One qubit and two modes with transverse coupling

With Pauli matrices X, Y, Z and untruncated oscillators a and b, in units of a's quantum,
H = 1.5Z + a†a + 0.5b†b + 0.6X(a + a†) + 0.8X(b + b†).
Bound the ground energy E from below, by sums of squares and by constraints on the ground state's moments.

Bounds are rounded outwards (lower ones down, upper ones up). Gaps and percentages come from the printed numbers, unless stated otherwise.

H is real and commutes with Z(−1)^(a†a + b†b). A Ritz state with up to 16 quanta gives E ≤ −2.0439396, which is S ≈ 0.544 below the uncoupled level at −1.500. Dropping the squares A†A with A = 0.6X + a and 0.5A†A with A = 1.6X + b leaves −1.64 + 1.5Z, so E ≥ −3.1400, a gap of 2.0 S.

Any other squares A†A may be dropped too, if what remains acts on the qubit alone. Letting A combine a, a†, b, b† and qubit operators of the same symmetry gives −2.2037, closing 85% of that gap. Further terms in A, the best pair first:
Zb and Zb†: −2.1158, 93% closed (in their place, the pair with Za would reach about −2.1646).
Za and Za†: −2.1097, 94% closed.

Pruned and rounded, such a certificate is H = R + Σ Qᵢⱼvᵢ†vⱼ, with Q positive semidefinite and given by its lower triangle:
v = (X, iY, a, a†, b, b†, Zb, Zb†),
Q = [0.956; −0.782, 1.08; 0.506, −0.126, 0.978; 0.094, −0.126, 0, 0.022; 0.157, 0.003, −0.023, −0.008, 0.177; 0.08, −0.113, 0.008, 0.023, −0.026, 0.029; −0.195, 0.435, 0.027, −0.034, 0.032, −0.022, 0.254; −0.079, 0.128, 0.034, −0.027, 0.022, −0.032, 0.026, 0.04].
Expanding reproduces H's terms with oscillators, for example:
Xa: 0.506 + 0.094 = 0.6
Xb: 0.157 + 0.08 + 0.435 + 0.128 = 0.8
a†a: 0.978 + 0.022 = 1
b†b: 0.177 + 0.029 + 0.254 + 0.04 = 0.5
iYa: 0.126 − 0.126 = 0
iYb: 0.195 − 0.079 − 0.003 − 0.113 = 0
ab: 0.008 − 0.008 = 0
b†a: −0.023 + 0.023 = 0
b²: −0.026 + 0.026 = 0
Zab: 0.034 − 0.034 = 0
What remains is R = −2.127, so E ≥ −2.127. This short version closes 92% of the first gap.

Allowing every A that is linear in the oscillators is the same as minimizing ⟨H⟩ over moments of degree 2 with all ⟨A†A⟩ ≥ 0, and gives −2.1097. An eigenstate also has ⟨[H, O]⟩ = 0, which that optimum violates. Of the most violated cases, these four gain most, with shares from unrounded bounds:
[H, Xb] = −0.8 − 0.5Xb + 3iYb has the mean 0.15. Imposed alone, it closes 35% of what is left.
[H, Xa] = −0.6 − Xa + 3iYa has the mean 0.066. Imposed alone, it closes 2.5% of what is left.
[H, iYb] = −0.8Z + 3Xb − 0.5iYb − 1.2(Zab + Za†b) − 1.6(Zb² + Zb†b) has the mean 0.16. Imposed alone, it closes under 1% of what is left.
[H, iYa] = −0.6Z + 3Xa − iYa − 1.2(Za² + Za†a) − 1.6(Zab + Zb†a) has the mean 0.060. Imposed alone, it closes under 1% of what is left.
A ground state has ⟨O†[H, O]⟩ ≥ 0 as well, since O cannot lower its energy. The cases that limit the fourth moments are
O = a²: ⟨1.2Xa†²a + 2a†²a²⟩ ≤ 0.
O = ab: ⟨0.8Xa†b†a + 0.6Xa†b†b + 1.5a†b†ab⟩ ≤ 0.
O = b²: ⟨1.6Xb†²b + b†²b²⟩ ≤ 0.

In the table O runs over the products whose commutator fits the degree, and ⟨Oᵢ†[H, Oⱼ]⟩ is a positive matrix.
constraints | moments | lower bound | gap/S | time
degree 2: squares | 17 | −2.1097 | 0.12 | 9 ms
and [H, O] | 17 | −2.0528 | 0.016 | 10 ms
and O†[H, O] | 17 | −2.0528 | 0.016 | 20 ms
degree 4: squares alone | 75 | −2.1097 | 0.12 | 50 ms
and O†[H, O] for O = a², ab, b² | 75 | −2.0598 | 0.029 | 30 ms
and [H, O] | 75 | −2.0458 | 0.0034 | 30 ms
and O†[H, O] | 75 | −2.0439477 | 1.5e-5 | 0.1 s
Squares of degree 4 alone gain nothing, as their quartic terms cannot cancel. The solver's residuals are bounded with the ground state's ‖aᵏψ‖ ≤ 0.6ᵏ and ‖bᵏψ‖ ≤ 1.6ᵏ, which follow from taking those powers for O. Maximizing ⟨H⟩ under the last row's constraints gives E ≤ −2.0425 with no trial state.

With ⟨H⟩ held below the Ritz bound, the sixth row encloses these moments of the equal mixture of ground states:
moment | first row's optimum (uncertified) | proved
⟨Z⟩ | −0.539 | [−0.58, −0.54]
⟨Xa⟩ | −0.454 | [−0.44, −0.41]
⟨Xb⟩ | −1.135 | [−1.09, −1.00]
⟨a²⟩ | 0.273 | [0.24, 0.26]
⟨a†a⟩ | 0.250 | [0.21, 0.24]
⟨b†b⟩ | 1.622 | [1.39, 1.58]